The order of the levels of a Coulomb-plus-logarithmic potential for strangeonium

In the continuum in three dimensions, H = −2∇² + V(r), in GeV and GeV⁻¹, for two quarks of mass 0.5, with V(r) = −0.1/r + 0.6 ln r. A level's label starts with its number of radial nodes plus one. In what order do the lowest levels come, and how short a proof does each step have?

Bounds are rounded outwards (lower ones down, upper ones up), and each staircase's heights away from the curve that it bounds, sometimes with an extra margin. Gaps between levels come from the printed numbers.

At a fixed energy ε, w = √r times the radial function obeys w″ = Qw in the variable ln r, with Q = (ℓ + ½)² + 0.5r²(V − ε). By Sturm's theorem its zeros count the sector's levels below ε, and raising Q can only remove zeros. So a staircase above Q can prove that one level is below ε, and a staircase below Q that the next is above. The table lists consecutive levels from a validated integration, with the running number of states, not counting spin. It then gives the uncertified kinetic energy, the gap to the next level, between the middles of their intervals and relative to the lower one's kinetic energy, a separating ε, and the fewest steps found for the two staircases, with at most 60 each and round radii.

level | E between | states | ⟨T⟩ | gap | ε | steps
1s | 0.9493 and 0.9494 | 1 | 0.320 | 118% | 1.21 | 5 + 3
1p | 1.3266 and 1.3267 | 4 | 0.310 | 40% | 1.39 | 10 + 15
2s | 1.4501 and 1.4502 | 5 | 0.310 | 34% | 1.52 | 15 + 7
1d | 1.5563 and 1.5564 | 10 | 0.306 | 27% | 1.6 | 10 + 16
2p | 1.6389 and 1.6390 | 13 | 0.306 | 27% | 1.68 | 19 + 26
3s | 1.721737 and 1.721738 | 14 | 0.307 | 0.093% | – | none found
1f | 1.722024 and 1.722025 | 21 | 0.305 | 20% | 1.75 | 12 + 14
2d | 1.7840 and 1.7841 | 26 | 0.305 | 20% | 1.82 | 17 + 30
3p | 1.8461 and 1.8462 | 29 | 0.305 | – | – | –

Two of these pairs of staircases are written out below. On a step of height ±k², let a be k times its length in ln r. Then y = w′/w becomes k(y + k tanh a)/(k + y tanh a) for +k², and k(y − k tan a)/(k + y tan a) for −k². A finite first step starts w at y = k, and the last step adds a zero if it's entered with y < −k. A wall is an infinitely high step, which starts w at zero or ends the count. Each row gives the radius where a step ends, its height (proved in interval arithmetic), a, the new y and the zeros so far. The proof itself uses unrounded a and y.

For 1p < 1.39, Q = 2.25 − 0.05r − 0.695r² + 0.3r² ln r, and a staircase above Q must give at least one zero:
r | height | a | y | zeros
1.7 | 2.26 | – | 1.503 | 0
2.55 | 0.62 | 0.3193 | 1.099 | 0
3.3 | −0.57 | 0.1947 | 0.7381 | 0
4 | −1.58 | 0.2418 | 0.3739 | 0
4.9 | −2.41 | 0.3150 | −0.1224 | 0
7.5 | −3.21 | 0.7626 | −1.962 | 0
9.2 | −0.68 | 0.1685 | −3.533 | 0
11.5 | 6.67 | 0.5763 | −7.583 | 0
16.5 | 41.18 | 2.317 | 8.114 | 1
∞ | wall | – | – | 1

For 2s > 1.39, Q = 0.25 − 0.05r − 0.695r² + 0.3r² ln r, and a staircase below Q must give at most one zero:
r | height | a | y | zeros
0.245 | 0.17 | – | 0.4123 | 0
0.51 | −0.01 | 0.07332 | 0.3108 | 0
0.76 | −0.24 | 0.1954 | 0.1900 | 0
1 | −0.5 | 0.1941 | 0.04847 | 0
1.3 | −0.86 | 0.2433 | −0.1794 | 0
1.6 | −1.25 | 0.2321 | −0.4612 | 0
1.95 | −1.73 | 0.2602 | −0.8949 | 0
2.35 | −2.3 | 0.2830 | −1.613 | 0
3 | −3.19 | 0.4361 | −4.222 | 0
8.3 | −5.74 | 2.438 | −0.8776 | 1
9.4 | −4.31 | 0.2584 | −1.606 | 1
10.5 | −2.24 | 0.1656 | −2.261 | 1
12 | 0.87 | 0.1245 | −3.067 | 1
14.5 | 6.91 | 0.4975 | −4.011 | 1
∞ | 22.07 | – | k ≈ 4.698 | 1

For 2s < 1.52, Q = 0.01(25 − 5r − 76r² + 30r² ln r), and a staircase above Q must give at least two zeros:
r | height | a | y | zeros
0.56 | 0.26 | – | 0.5099 | 0
0.88 | −0.07 | 0.1196 | 0.3882 | 0
1.2 | −0.41 | 0.1986 | 0.2311 | 0
1.5 | −0.82 | 0.2021 | 0.04337 | 0
1.85 | −1.26 | 0.2354 | −0.2238 | 0
2.3 | −1.81 | 0.2929 | −0.6628 | 0
2.9 | −2.56 | 0.3709 | −1.532 | 0
5.9 | −3.6 | 1.348 | 3.869 | 1
9.4 | −7.96 | 1.314 | −1.105 | 1
10.5 | −6.29 | 0.2775 | −2.081 | 1
11.5 | −3.93 | 0.1803 | −3.021 | 1
13 | 1.21 | 0.1349 | −4.547 | 1
15 | 11.3 | 0.4810 | −7.702 | 1
19.5 | 49.14 | 1.839 | 23.27 | 2
∞ | wall | – | – | 2

For 1d > 1.52, Q = 0.01(625 − 5r − 76r² + 30r² ln r), and a staircase below Q must give no zeros:
r | height | a | y | zeros
3.2 | 1.88 | – | 1.371 | 0
4.4 | −0.08 | 0.09007 | 0.9358 | 0
5.6 | −1.66 | 0.3107 | 0.4234 | 0
10.5 | −2.89 | 1.069 | −1.839 | 0
12.5 | −0.3 | 0.09550 | −2.787 | 0
15 | 5.26 | 0.4181 | −3.620 | 0
∞ | 17.29 | – | k ≈ 4.158 | 0